Two-photon Rabi model with a Kerr term: seventh level of a sector

A doublet (σz = ±1, σ₊ = σ₋† = |↑⟩⟨↓|) couples to an untruncated oscillator a. In units of a's quantum,
H = a†a + 0.1σz + 0.5a†²a² + 0.1(a² + a†²)(σ₊ + σ₋).
Enclose the seventh-lowest eigenvalue E among the states that H connects to |0,↓⟩ (no quanta).

Bounds are rounded outwards (lower ones down, upper ones up). Gaps and percentage errors come from the printed numbers.

a²σ₊ annihilates |0,↓⟩, and a†²σ₊ and a†²σ₋ alternately generate |0,↓⟩, |2,↑⟩, |4,↓⟩, |6,↑⟩, |8,↓⟩, …. In this chain d(n) = ⟨n|H|n⟩ and β(n) = ⟨n−1|H|n⟩², counting sites from 0.
|4j,↓⟩: d(2j) = 4j − 0.1 + 0.5(4j)(4j−1) = 8j² + 2j − 0.1, β(2j) = 0.01(4j)(4j−1).
|4j+2,↑⟩: d(2j+1) = (4j+2) + 0.1 + 0.5(4j+2)(4j+1) = 8j² + 10j + 3.1, β(2j+1) = 0.01(4j+2)(4j+1).
Thus d = −0.1, 3.1, 9.9, 21.1, 35.9, 55.1, 77.9, 105.1, … and β = 0, 0.02, 0.12, 0.3, 0.56, 0.9, 1.32, 1.82, ….

For any weight q > 0, a link can lower the energy by at most qψ(n)² + (β/q)ψ(n−1)², by a completed square. So H ≥ diag R, with R(n) = d(n) − q(n) − β(n+1)/q(n+1) and q(0) = 0. For the tail, q(2j) = 3.2(4j) and q(2j+1) = 1.6(4j+2) give
R(2j) = 8j² + 2j − 0.1 − 3.2(4j) − 0.00625(4j+1) = 8j² − 10.825j − 0.10625,
R(2j+1) = 8j² + 10j + 3.1 − 1.6(4j+2) − 0.003125(4j+3) = 8j² + 3.5875j − 0.109375.
Beyond site 9, R(n) ≥ R(10) = 145.76875 ≥ x = 77.89, so there the pivots of H − x, eliminated inwards by p(n) = d(n) − x − β(n+1)/p(n+1), are at least q(n). From q(10) = 64, rounding down:
p(9): 93.21 − 3.8/64 → 93.15
p(8): 58.01 − 3.06/93.15 → 57.977
p(7): 27.21 − 2.4/57.977 → 27.168
p(6): 0.01 − 1.82/27.168 → −0.057
p(5): −22.79 + 1.32/0.057 → 0.367
p(4): −41.99 − 0.9/0.367 → −44.443
p(3): −56.79 + 0.56/44.443 → −56.778
p(2): −67.99 + 0.3/56.778 → −67.985
p(1): −74.79 + 0.12/67.985 → −74.789
p(0): −77.99 + 0.02/74.789 → −77.99
With six negative pivots, Sylvester's law of inertia allows at most six levels below x, so E ≥ 77.89.

Cutting the chain after site 9 can only raise each level (Ritz). At x = 77.892, rounding up:
p(9): 93.208 → 93.208
p(8): 58.008 − 3.06/93.208 → 57.976
p(7): 27.208 − 2.4/57.976 → 27.167
p(6): 0.008 − 1.82/27.167 → −0.058
p(5): −22.792 + 1.32/0.058 → −0.033
p(4): −41.992 + 0.9/0.033 → −14.719
p(3): −56.792 + 0.56/14.719 → −56.753
p(2): −67.992 + 0.3/56.753 → −67.986
p(1): −74.792 + 0.12/67.986 → −74.79
p(0): −77.992 + 0.02/74.79 → −77.991
Seven are negative, so E < 77.892.

Likewise, with more digits and enough sites to converge, for levels 1 to 8:
level | uncoupled | lower | upper
1 | −0.1 | −0.1063 | −0.1062
2 | 3.1 | 3.0886 | 3.0887
3 | 9.9 | 9.8908 | 9.8909
4 | 21.1 | 21.0889 | 21.0890
5 | 35.9 | 35.8909 | 35.8910
6 | 55.1 | 55.0889 | 55.0890
7 | 77.9 | 77.8909 | 77.8910
8 | 105.1 | 105.0889 | 105.0890
Levels 1 and 2 stay at least 3.19 apart.

Levels 6 to 8 have the mean spacing D ≈ 25.0. Each row is a separate certificate, whose pivots keep more digits than the worked ones.
last site kept | lower (pivots) | upper (chain cut there) | gap/D | time
6 | 77.876 | 77.958 | 0.0033 | 5 ms
7 | 77.89096 | 77.89109 | 5.2e-6 | 5 ms
8 | 77.89098054 | 77.89098074 | 8.0e-9 | 5 ms
9 | 77.8909806726 | 77.8909806727 | 4.0e-12 | 5 ms

The uncertified eigenvector's largest weight is 99.5% on |12,↓⟩, with ⟨a†a⟩ ≈ 12.0 and ⟨σz⟩ ≈ −0.990. Second-order perturbation theory about site 6 gives 77.9 + 1.32/22.8 − 1.82/27.2 ≈ 77.89098297, which is too high by 9.2e-6% of D.